Particular solutions in a convex quadrilateral

The vertices are A(0, 0), B(2, 0), C(6, 1) and D(2, 2), anticlockwise. Enclose the lowest eigenvalues of the continuum −∇² with hard walls.

Bounds are rounded outwards (lower ones down, upper ones up), and the relative error ε is rounded up.

In polar coordinates about a corner, with θ = 0 on the next side and continuous across the polygon, write [ν] = J_ν(2.18r) sin νθ. If ν is a multiple of 180°/angle, this vanishes on both adjacent sides. The sum u of the terms below solves −∇²u = 2.18²u exactly, and is fitted to be small on the walls. Every fit starts from an accurate finite-element estimate of the level.

corner | angle | terms | r, θ at (2.4, 1) | value there
A | 45° | −0.11[4] | 2.600, 22.6° | −0.043
B | 165.96° | 0.26[1.085] + 0.15[2.169] + 0.02[3.254] − 0.07[4.338] + 0.14[5.423] | 1.077, 54.2° | 0.172
C | 28.07° | −0.03[6.412] | 3.600, 14.0° | −0.010
D | 120.96° | 1.7[1.488] − 0.16[2.976] + 0.52[4.464] − 0.05[5.952] | 1.077, 66.8° | 0.875

side | u at its midpoint, corner by corner | proved bound on its size along the side
AB | 0.001 + 0.004 = 0.005 | 0.026
BC | 0.013 − 0.029 = −0.016 | 0.031
CD | 0.0299 − 0.0315 = −0.0016 | 0.014
DA | −0.0054 + 0.0031 = −0.0023 | 0.012

On the disc of radius 0.85 about (2.4, 1), the angular mean of u is 0.994 J₀(2.18r), whose square integrates to 0.994²π×0.85²(J₀² + J₁²), with J₀ = 0.309 and J₁ = 0.582 at the rim. So ‖u‖ ≥ 0.986. Then ε = (wall maximum)√area/‖u‖ ≤ 0.031√6/0.986 ≤ 0.078, and Moler–Payne puts a level between 2.18²/(1 ± ε), in [4.40, 5.16]. It is λ₁, since finite elements prove λ₂ ≥ 8.31. Longer sums, with the wavenumber refitted, give:

terms | relative error ε | lower | upper | time
16 | 0.040 | 4.60 | 4.99 | 0.1 s
24 | 0.00033 | 4.7993 | 4.8026 | 0.1 s
32 | 2.1×10⁻⁵ | 4.80087 | 4.80108 | 0.2 s
40 | 7.7×10⁻⁶ | 4.800937 | 4.801012 | 0.3 s
48 | 2.3×10⁻⁶ | 4.800963 | 4.800986 | 0.4 s

With one corner left out and all 32 terms placed at the others, ε is 0.016 without B (ν = 1.085), 0.011 without D (ν = 1.488), 0.0025 without A (ν = 4) and 2.3×10⁻⁵ without C (ν = 6.412).

Higher levels are enclosed in the same way, and numbered by finite-element bounds on their neighbours.

level | the one before ≤ | the next ≥ | ε, 48 terms | enclosure
2 | 4.81 | 11.8 | 2.4×10⁻⁶ | 8.391325 to 8.391366
3 | 8.40 | 15.0 | 1.7×10⁻⁵ | 11.97567 to 11.97609
4 | 12.0 | 16.3 | 4.9×10⁻⁵ | 15.2478 to 15.2494